From DQG towards DQG+T1+T2, one inequality at a time: VN⁺, (7e, 8o)

The bond length is set to 1.51 Å. H is the Coulomb Hamiltonian of 7 electrons in the 8 natural orbitals of a ²A₂ CASSCF/def2-TZVP solution, with 11 inner orbitals (7 a₁, 2 b₁, 2 b₂) kept full. This finite model is defined by its integrals in double precision, and its lower bounds say nothing about the continuum.

Orbitals (C2v labels; main atomic weights; outer means beyond the valence shells):
1 (a₁): σ; N 2p 52%, V 3d 45%
2 (b₁), 3 (b₂): π; N 2p 57%, V 3d 42%
4 (a₂): V 3dδ
5 (b₁), 6 (b₂): π*; V 3d 56%, N 2p 42%
7 (a₁): σ*; N 2p 46%, V 3d 45%
8 (a₁): outer N dδ

The determinant Φ with occupations |22210000⟩ and unpaired spins up lies at −996.9401 hartree. E is H's lowest doublet eigenvalue, in millihartree (mEh) from there, and −E will be called the correlation energy. Starting from the DQG lower bound, how much does each short violated inequality of type T1 or T2 buy?

Energy bounds are rounded outwards (lower ones down, upper ones up). The gaps and percentages that follow come from the printed numbers.

⟨H⟩ is linear in the one- and two-electron density matrices (the moments), so its minimum under conditions that every state obeys is a lower bound, here certified in interval arithmetic. The minimizing moments are called the optimum. With annihilators a, occupations n = a†a and their total N, ⟨B†B⟩ ≥ 0 for any linear combination B of monomials aa (D), a†a† (Q) or a†a (G). For aaa (T1) or a†aa (T2), the three-electron terms cancel in ⟨B†B + BB†⟩ ≥ 0. The moments are averaged over the doublet (Ψ's below, too), and obey the sum rules ⟨S²⟩ = 3/4 and ⟨X(N − 7)⟩ = 0 for X = 1 or a†a.

Full CI (582 ²A₂ functions) gives a state Ψ with the leading weights |22210000⟩ 0.850, |11211010⟩ 0.021, |12110110⟩ 0.021, |21111100⟩ 0.021, |20212000⟩ 0.018, |22010200⟩ 0.018 and occupations 1.902, 1.893, 1.893, 1.000, 0.106, 0.106, 0.098, 0.002. Ψ proves E ≤ −234.62 and is numerically exact, so a lower bound's gap to that is its own slack. DQG gives E ≥ −257.82, a gap of 9.9% of the correlation energy, and DQG+T1+T2 gives E ≥ −241.62 (3.0%, in 3.4 s). Each step below finds a few monomials that expose a violation in the last optimum, imposes the condition on all their combinations (a small block of its matrix), and minimizes again. Progress is given as a share of the way from DQG to DQG+T1+T2. Moments are uncertified, and those of the DQG optimum include the occupations 1.879, 1.869, 1.869, 1.000, 0.130, 0.130, 0.118, 0.004.

Step 1. The optimum violates T1 on orbitals 1 [σ], 4 [V 3dδ] and 7 [σ*]. Take B₁ = a₄↑a₁↓a₁↑ and B₂ = a₇↑a₄↓a₁↑ (braces are anticommutators).
rounded mean of | Ψ | DQG
{B₁†, B₁} = n₁↑n₁↓n₄↑ + (1−n₁↑)(1−n₁↓)(1−n₄↑) = 1 − n₁↑ − n₁↓ − n₄↑ + n₁↑n₁↓ + n₁↑n₄↑ + n₁↓n₄↑ | 0.473 | 0.471
{B₂†, B₂} = n₁↑n₄↓n₇↑ + (1−n₁↑)(1−n₄↓)(1−n₇↑) | 0.005 | 0.002
{B₁†, B₂} = [n₁↑ + (1−n₁↑)]a†₁↓a†₄↑a₇↑a₄↓ = a†₁↓a†₄↑a₇↑a₄↓ | 0.032 | 0.071
In the last column the cross term's size exceeds the Cauchy–Schwarz limit √(0.471×0.002) = 0.031. For B = B₁ − 5B₂, ⟨B†B + BB†⟩ = 0.471 + 25×0.002 − 10×0.071 = −0.189, against 0.278 in Ψ. Then E ≥ −257.44, up by 0.38, and 2.3% of the way.

Step 2. The optimum violates T2 on orbitals 2 [π], 4 [V 3dδ] and 5 [π*]. Take B₁ = a†₄↓a₂↓a₂↑ and B₂ = a†₄↑a₅↑a₂↑.
rounded mean of | Ψ | after step 1
{B₁†, B₁} = n₂↑n₂↓(1−n₄↓) + (1−n₂↑)(1−n₂↓)n₄↓ = n₄↓ + n₂↑n₂↓ − n₂↑n₄↓ − n₂↓n₄↓ | 0.472 | 0.464
{B₂†, B₂} = n₂↑(1−n₄↑)n₅↑ + (1−n₂↑)n₄↑(1−n₅↑) | 0.007 | 0.003
{B₁†, B₂} = [n₂↑ + (1−n₂↑)]a†₂↓a†₄↑a₅↑a₄↓ = a†₂↓a†₄↑a₅↑a₄↓ | −0.039 | −0.071
In the last column the cross term's size exceeds the Cauchy–Schwarz limit √(0.464×0.003) = 0.037. For B = B₁ + 5B₂, ⟨B†B + BB†⟩ = 0.464 + 25×0.003 − 10×0.071 = −0.171, against 0.257 in Ψ. Then E ≥ −257.18, up by 0.26, and 4.0% of the way.

Step 3. The optimum violates T1 on orbitals 3 [π], 4 [V 3dδ] and 6 [π*]. Take B₁ = a₆↓a₆↑a₄↑ and B₂ = a₆↑a₄↓a₃↑.
rounded mean of | Ψ | after step 2
{B₁†, B₁} = n₄↑n₆↑n₆↓ + (1−n₄↑)(1−n₆↑)(1−n₆↓) = 1 − n₄↑ − n₆↑ − n₆↓ + n₄↑n₆↑ + n₄↑n₆↓ + n₆↑n₆↓ | 0.472 | 0.465
{B₂†, B₂} = n₃↑n₄↓n₆↑ + (1−n₃↑)(1−n₄↓)(1−n₆↑) | 0.007 | 0.000
{B₁†, B₂} = −[n₆↑ + (1−n₆↑)]a†₄↑a†₆↓a₄↓a₃↑ = −a†₄↑a†₆↓a₄↓a₃↑ | −0.039 | −0.066
In the last column B₂ has a mean square of about zero, which by Cauchy–Schwarz leaves no room for such a cross term. For B = B₁ + 5B₂, ⟨B†B + BB†⟩ = 0.465 + 25×0.000 − 10×0.066 = −0.195, against 0.257 in Ψ. Then E ≥ −256.57, up by 0.61, and 7.7% of the way.

Step 4. The optimum violates T1 on orbitals 4 [V 3dδ] and 5 [π*]. For B = a₅↑a₄↓a₄↑, {B†, B} = n₄↑n₄↓n₅↑ + (1−n₄↑)(1−n₄↓)(1−n₅↑) = 1 − n₄↑ − n₄↓ − n₅↑ + n₄↑n₄↓ + n₄↑n₅↑ + n₄↓n₅↑ has the rounded mean 0.000 in Ψ, but −0.004 in that optimum. Then E ≥ −256.51, up by 0.06, and 8.1% of the way.

Step 5. The optimum violates T1 on orbitals 2 [π], 4 [V 3dδ] and 5 [π*]. Take B₁ = a₅↓a₅↑a₄↑ and B₂ = a₅↑a₄↓a₂↑.
rounded mean of | Ψ | after step 4
{B₁†, B₁} = n₄↑n₅↑n₅↓ + (1−n₄↑)(1−n₅↑)(1−n₅↓) = 1 − n₄↑ − n₅↑ − n₅↓ + n₄↑n₅↑ + n₄↑n₅↓ + n₅↑n₅↓ | 0.472 | 0.463
{B₂†, B₂} = n₂↑n₄↓n₅↑ + (1−n₂↑)(1−n₄↓)(1−n₅↑) | 0.007 | 0.004
{B₁†, B₂} = −[n₅↑ + (1−n₅↑)]a†₄↑a†₅↓a₄↓a₂↑ = −a†₄↑a†₅↓a₄↓a₂↑ | 0.039 | 0.061
In the last column the cross term's size exceeds the Cauchy–Schwarz limit √(0.463×0.004) = 0.043. For B = B₁ − 6B₂, ⟨B†B + BB†⟩ = 0.463 + 36×0.004 − 12×0.061 = −0.125, against 0.256 in Ψ. Then E ≥ −256.23, up by 0.28, and 9.8% of the way.

Step 6. The optimum violates T2 on orbitals 3 [π] and 4 [V 3dδ]. For B = a†₃↓a₄↓a₄↑, {B†, B} = (1−n₃↓)n₄↑n₄↓ + n₃↓(1−n₄↑)(1−n₄↓) = n₃↓ − n₃↓n₄↑ − n₃↓n₄↓ + n₄↑n₄↓ has the rounded mean 0.000 in Ψ, but −0.004 in that optimum. Then E ≥ −256.20, up by 0.03, and 10% of the way.

Step 7. The optimum violates T2 on orbitals 1 [σ], 4 [V 3dδ] and 7 [σ*]. Take B₁ = a†₄↓a₁↓a₁↑, B₂ = a†₄↓a₇↓a₁↑ and B₃ = a†₄↑a₇↑a₁↑.
rounded mean of | Ψ | after step 6
{B₁†, B₁} = n₁↑n₁↓(1−n₄↓) + (1−n₁↑)(1−n₁↓)n₄↓ = n₄↓ + n₁↑n₁↓ − n₁↑n₄↓ − n₁↓n₄↓ | 0.473 | 0.466
{B₂†, B₂} = n₁↑(1−n₄↓)n₇↓ + (1−n₁↑)n₄↓(1−n₇↓) | 0.025 | 0.019
{B₃†, B₃} = n₁↑(1−n₄↑)n₇↑ + (1−n₁↑)n₄↑(1−n₇↑) | 0.006 | 0.006
{B₁†, B₂} = [n₁↑(1−n₄↓) − (1−n₁↑)n₄↓]a†₁↓a₇↓ = (n₁↑ − n₄↓)a†₁↓a₇↓ | 0.014 | 0.025
{B₁†, B₃} = [n₁↑ + (1−n₁↑)]a†₁↓a†₄↑a₇↑a₄↓ = a†₁↓a†₄↑a₇↑a₄↓ | 0.032 | 0.055
{B₂†, B₃} = −[n₁↑ + (1−n₁↑)]a†₄↑a†₇↓a₇↑a₄↓ = −a†₄↑a†₇↓a₇↑a₄↓ | 0.001 | −0.009
For B = B₁ − 2B₂ − 5B₃, the last column gives ⟨B†B + BB†⟩ = 0.466 + 4×0.019 + 25×0.006 − 4×0.025 − 10×0.055 − 20×0.009 = −0.138, against 0.367 in Ψ. Then E ≥ −256.12, up by 0.08, and 10% of the way.

Step 8. The optimum violates T2 on orbitals 3 [π], 4 [V 3dδ] and 6 [π*]. Take B₁ = a†₄↓a₆↓a₆↑, B₂ = a†₄↓a₆↓a₃↑ and B₃ = a†₄↑a₆↑a₃↑.
rounded mean of | Ψ | after step 7
{B₁†, B₁} = (1−n₄↓)n₆↑n₆↓ + n₄↓(1−n₆↑)(1−n₆↓) = n₄↓ − n₄↓n₆↑ − n₄↓n₆↓ + n₆↑n₆↓ | 0.472 | 0.465
{B₂†, B₂} = n₃↑(1−n₄↓)n₆↓ + (1−n₃↑)n₄↓(1−n₆↓) | 0.023 | 0.021
{B₃†, B₃} = n₃↑(1−n₄↑)n₆↑ + (1−n₃↑)n₄↑(1−n₆↑) | 0.007 | 0.007
{B₁†, B₂} = [(1−n₄↓)n₆↓ − n₄↓(1−n₆↓)]a†₆↑a₃↑ = −(n₄↓ − n₆↓)a†₆↑a₃↑ | −0.015 | −0.026
{B₁†, B₃} = −[n₆↑ + (1−n₆↑)]a†₄↑a†₆↓a₄↓a₃↑ = −a†₄↑a†₆↓a₄↓a₃↑ | −0.039 | −0.061
{B₂†, B₃} = −[n₃↑ + (1−n₃↑)]a†₄↑a†₆↓a₆↑a₄↓ = −a†₄↑a†₆↓a₆↑a₄↓ | 0.001 | −0.008
For B = B₁ + 2B₂ + 5B₃, the last column gives ⟨B†B + BB†⟩ = 0.465 + 4×0.021 + 25×0.007 − 4×0.026 − 10×0.061 − 20×0.008 = −0.150, against 0.309 in Ψ. Then E ≥ −255.95, up by 0.17, and 12% of the way.

Some later steps, taken in the same way:
step | type | the block's lowest eigenvalue | E ≥ | of the way | gap over −E
10 | T1 | −0.0031 | −255.66 | 13% | 9.0%
15 | T1 | −0.0020 | −254.78 | 19% | 8.6%
20 | T1 | −0.0027 | −254.20 | 22% | 8.3%
30 | T1 | −0.0014 | −253.52 | 27% | 8.1%
40 | T2 | −0.00055 | −252.84 | 31% | 7.8%

At step 10, withdrawing the block of step 1, 2, 3, 4, 5, 6, 7 or 8 would cost 0.07, under 0.01, 0.19, 0.12, 0.12, 0.09, 0.34 or 0.29 mEh. After step 40, the whole matrices still have an eigenvalue of −0.012 in T1 and −0.014 in T2.